Ten strictly correlated electrons in a three-dimensional harmonic dot

In continuous three-dimensional space, ten electrons have the angle-averaged density ρ of oscillator orbitals of unit length. By radial nodes and angular momentum, the occupations are 2 in (0, 0), 6 in (0, 1) and 2 in (0, 2). Pairs at distance d repel with w = exp(−d/2)/d. V is the least mean repulsion of any plan, a joint distribution of the 10 positions with density ρ.

Bounds on V are rounded outwards (lower ones down, upper ones up), and percentages come from the printed numbers unless stated otherwise.

A first bound uses only ∫r²ρ = 2·1.5 + 6·2.5 + 2·3.5 = 25. As Σ_{i<j} d² = 10Σ|r_i|² − |Σr_i|², the mean d² of the 45 pairs is at most (2/9)·25 ≈ 5.56, and since w is falling and convex in d², V is at least 45 times w at that d²: V ≥ 5.87.

Upper bounds. The mean number N(r) within r is 1, 2, … at r = 0.818, 1.03, 1.19, 1.33, 1.47, 1.60, 1.75, 1.93, 2.19. Cut ρ into 2000 thin shells of equal weight, deal them into 200 equally likely configurations, optimize each one's angles and rotate it at random. Placing electrons at N(r) = t, 1 + t, 2 + t, … for 0 < t < 1 gives V ≤ 8.2049, the zigzag t, 2 − t, 2 + t, 4 − t, 4 + t, … gives 8.1693, and annealing the deal gives 8.1569 (16 s).

Lower bounds. Suppose w ≥ g = u(r) + u(r′) + Σ_{l≤L} K_l(r, r′) P_l(cos θ) at all radii and mutual angles θ, where each kernel K_l is positive semidefinite. Summed over all pairs and self-pairs, its term is a sum of squared multipole moments, which average at least those of ρ (zero for l > 0). So V ≥ 9∫ρu + ½∬ρρK₀ − ½Σ∫ρK_l(r, r). A semidefinite program finds g in 18 radial splines, and interval arithmetic checks it everywhere, lowering it slightly where needed. Gaps to the best plan are relative to its repulsion:
L | unknowns | V ≥ | gap | time | g at r = r′ = 1.5
0 | 171 | 4.1981 | 49% | 6 s | 0.074
1 | 342 | 7.2830 | 11% | 12 s | 0.161 + 0.137 cos θ
2 | 513 | 7.9555 | 2.5% | 7 s | 0.196 + 0.192 cos θ + 0.070 P₂
3 | 684 | 8.1423 | 0.18% | 8 s | 0.218 + 0.230 cos θ + 0.115 P₂ + 0.034 P₃
4 | 855 | 8.1426 | 0.18% | 13 s | 0.218 + 0.230 cos θ + 0.115 P₂ + 0.034 P₃
Terms of g under 0.0005 in size are left out.

So 8.1426 ≤ V ≤ 8.1569. What follows is uncertified. In the best plan, multipole fluctuations account for 2% of the unrounded gap (l = 0), 5% (l = 1), 13% (l = 2) and 8% (l = 3). The rest is any other l, w − g on the plan's pairs, and discretization.

The bound's derivative approximates the Kantorovich potential v = δV/δρ; a trap −v would balance the repulsion. The last three columns are averages over the best plan, for an electron at r and for the count within r:
r | N(r) | ρ | v − v(2.6) | outward force | distance to nearest neighbour | count's variance
0.49 | 0.20 | 0.42 | 2.18 | 0.75 | 1.4 | 0.16
0.7 | 0.61 | 0.45 | 2.00 | 1.0 | 1.4 | 0.24
0.95 | 1.58 | 0.44 | 1.73 | 1.2 | 1.5 | 0.58
1.1 | 2.42 | 0.41 | 1.54 | 1.3 | 1.4 | 0.80
1.3 | 3.78 | 0.34 | 1.28 | 1.3 | 1.5 | 0.98
1.4 | 4.52 | 0.30 | 1.15 | 1.2 | 1.5 | 0.35
1.5 | 5.25 | 0.26 | 1.03 | 1.2 | 1.5 | 0.29
1.7 | 6.65 | 0.18 | 0.790 | 1.1 | 1.5 | 1.34
1.8 | 7.28 | 0.14 | 0.678 | 1.1 | 1.6 | 1.54
2 | 8.31 | 0.087 | 0.473 | 0.96 | 1.7 | 0.78
2.3 | 9.29 | 0.034 | 0.212 | 0.78 | 1.9 | 0.21
2.6 | 9.76 | 0.011 | 0 | 0.63 | 2.2 | 0.18

How closely the rounded series for g follow w at r = r′ = 1.5:
θ | w | L = 1 | L = 2 | L = 4
15° | 2.100 | 0.293 | 0.444 | 0.571
30° | 0.874 | 0.280 | 0.406 | 0.500
45° | 0.491 | 0.258 | 0.349 | 0.403
60° | 0.315 | 0.230 | 0.283 | 0.304
75° | 0.220 | 0.196 | 0.218 | 0.220
90° | 0.163 | 0.161 | 0.161 | 0.161
105° | 0.128 | 0.126 | 0.118 | 0.124
120° | 0.105 | 0.093 | 0.091 | 0.104
150° | 0.081 | 0.042 | 0.073 | 0.080
180° | 0.074 | 0.024 | 0.074 | 0.069

Each program's dual is a relaxed pair distribution. In any plan 10 + 2⟨Σ_{i<j} P_l(cos θ)⟩ is a mean square, but these distributions need to keep it nonnegative only for l ≤ L:
l | L = 1 | L = 2 | L = 4 | plan
1 | 0.2 | 0.4 | 0.1 | 0.1
2 | −31 | 0.8 | 1.0 | 0.7
3 | 22 | −23 | 0.4 | 0.2
4 | 37 | 48 | 1.9 | 0.6
5 | −5 | 3 | 29 | 26
6 | −7 | 23 | 13 | 18

Some of the plan's configurations, as radii and angles from the outermost, with their repulsion before rounding:
2.8 at 0°, 1.7 at 123°, 1.7 at 123°, 1.7 at 122°, 1.7 at 122°, 1.3 at 63°, 1.3 at 61°, 1.2 at 59°, 1.2 at 59°, 0.40 at 178°: repulsion 8.16
2.5 at 0°, 1.8 at 121°, 1.8 at 121°, 1.8 at 121°, 1.8 at 121°, 1.2 at 65°, 1.2 at 64°, 1.1 at 61°, 1.1 at 61°, 0.56 at 180°: repulsion 8.20
2.2 at 0°, 1.9 at 120°, 1.9 at 120°, 1.8 at 120°, 1.8 at 120°, 1.2 at 67°, 1.2 at 66°, 1.1 at 64°, 1.1 at 64°, 0.66 at 177°: repulsion 8.22
2.4 at 0°, 2.1 at 118°, 2.0 at 107°, 1.5 at 121°, 1.5 at 127°, 1.4 at 67°, 1.4 at 67°, 1.0 at 63°, 0.86 at 52°, 0.73 at 155°: repulsion 8.13
2.3 at 0°, 2.2 at 114°, 2.1 at 106°, 1.5 at 123°, 1.5 at 127°, 1.5 at 68°, 1.4 at 68°, 0.94 at 62°, 0.85 at 55°, 0.79 at 152°: repulsion 8.14